16 s and d bosons between the U(5), O(6) and SU(3) limits: the lowest L = 4 level

In the interacting boson model of a nucleus, 16 bosons occupy one s and five d states. With n_d the number of d bosons, d̃_m = (−1)^m d_(−m) and T_k = [d† × d̃] coupled to rank k,
H = 12 n_d − Q·Q + 5 T₃·T₃, Q = d†s + s†d̃ − 0.6 (√7/2) T₂,
in units of the quadrupole strength. Bound E, the lowest energy with angular momentum L = 4.

After allowing for any numerical error, bounds are rounded outwards (lower ones down, upper ones up), and gaps come from the printed numbers. In the pair matrices, diagonal elements are rounded down, and the others away from zero.

Q = 0.4 Q′ + 0.6 Q″ mixes generators of O(6) and SU(3), so Q·Q = 0.4 Q′·Q′ + 0.6 Q″·Q″ − 0.42 T₂·T₂. In the labels σ of O(6) and τ of O(5), Q′·Q′ = σ(σ + 4) − τ(τ + 3), while Q″·Q″ = C/2 − 3L(L + 1)/8 with the SU(3) Casimir C = λ² + μ² + λμ + 3λ + 3μ, and T₂·T₂ = [4n_d(n_d + 5) − 4τ(τ + 3) + L(L + 1)]/14. Also T₃·T₃ = τ(τ + 3)/2 − L(L + 1)/10. So at L = 4, H = f − 0.4 σ(σ + 4) − 0.3 C, with f = 12.6 n_d + 0.12 n_d² + 2.78 τ(τ + 3) − 4.9, and E is at least the sum of the parts' minima. This L allows τ = 2, 3, 4, 5, 6, … with n_d = τ, τ + 2, …, and f is least at n_d = 2, τ = 2. With σ ≤ 16 and C ≤ 32·35 (at λ = 32, μ = 0), E ≥ 48.58 − 128 − 336 ≥ −415.42. The first two parts both conserve τ, and together are tridiagonal in n_d, since σ(σ + 4) = 16·20 − P†P with P = d̃·d̃ − s². At τ = 2 the diagonal is (−6.62, 7.22, 28.42, 56.98, 92.9, 136.18, 186.82, 244.82) and the off-diagonal −0.4·(√3276, √5808, √7020, √6720, √5100, √2736, √588), with no eigenvalue below −32.64. Next, τ = 3 has none below −4.71, τ = 4 none below 29.87 and τ = 5 none below 71.01, nor do the remaining τ. So E ≥ −32.64 − 336 ≥ −368.64.

H is also a sum over 120 pairs, once one-body terms are shared among 15 partners. On the pair states (s², d²) of spin 0, (sd, d²) of spin 2 and d² of spin 4, the pair Hamiltonian, rounded so that its lowest eigenvalues can only fall, is [−0.6667, −4.4722; −4.4722, −12.944], [−1.1754, 2.245; 2.245, 10.586] and 2.956, with lowest eigenvalues ≥ −14.4004, −1.5894 and 2.956. So E ≥ 120·(−14.4004) ≥ −1728.05. Fixing ⟨L·L⟩ = 20 gives −672.08. That optimum is no state, since its unrounded moments give ⟨|d†s − s†d̃|²⟩ ≈ −272 and ⟨T₃·T₃⟩ ≈ −81.

Squares of one-body operators can't be negative, so they can be subtracted from H first, as can any multiple of L·L − 20, which vanishes in this sector. The best choice, rounded, is O₁†·O₁ + 5.15 T₃·T₃ + 0.426 (L·L − 20), with O₁ = −0.24 d†s + 0.33 s†d̃ + 0.06 (√7/2) T₂. The pair matrices become [−0.6341, −4.118; −4.118, 5.3289], [−1.9488, 2.2349; 2.2349, 3.6582] and −2.7321, with lowest eigenvalues ≥ −2.7367, −2.7307 and −2.7321. So E ≥ 120·(−2.7367) ≥ −328.41. Unrounded, the bound is −327.95. Reoptimized, it falls to −329.77 without the squares of rank 2 and −482.04 without T₃·T₃, while any other one kind can be left out to these digits.

The lowest L = 4 states of the three symmetry limits, and diagonalization (813 states), give upper bounds. The relaxations' moments are uncertified.
source | bound on E | ⟨n_d⟩ | ⟨n_d²⟩ | ⟨Q·Q⟩ | ⟨T₃·T₃⟩
U(5) vibrator | ≤ −90.61 | 2.00 | 4.00 | 129.62 | 3.00
O(6) γ-soft rotor | ≤ −222.95 | 7.35 | 58.20 | 326.19 | 3.00
SU(3) rotor | ≤ −236.62 | 10.43 | 112.46 | 419.87 | 11.62
diagonalization | ≤ −288.17 | 7.65 | 62.72 | 409.77 | 5.96
with squares (20 ms) | ≥ −327.95 | 7.78 | 68.97 | 421.29 | 0.00
pairs and L·L (20 ms) | ≥ −672.08 | 12.03 | 192.49 | 410.36 | −81.22
So −327.95 ≤ E ≤ −288.17, with the lower bound from the unrounded squares, which aren't printed. Relative to the quadrupole energy 409.77, the gaps are 31% for the separate Casimirs, 20% for the tridiagonal bound, 94% for pairs with ⟨L·L⟩ fixed and 9.7% with squares.

Two lower bounds and the upper bound, for even L up to 8:
L | tridiagonal | with squares | E ≤
0 | −399.19 | −336.44 | −308.57
2 | −386.38 | −333.90 | −302.13
4 | −368.64 | −327.95 | −288.17
6 | −346.10 | −318.53 | −267.83
8 | −318.87 | −305.53 | −242.05
E(2) − E(0) lies between −25.33 and 34.31, so these bounds don't order the two.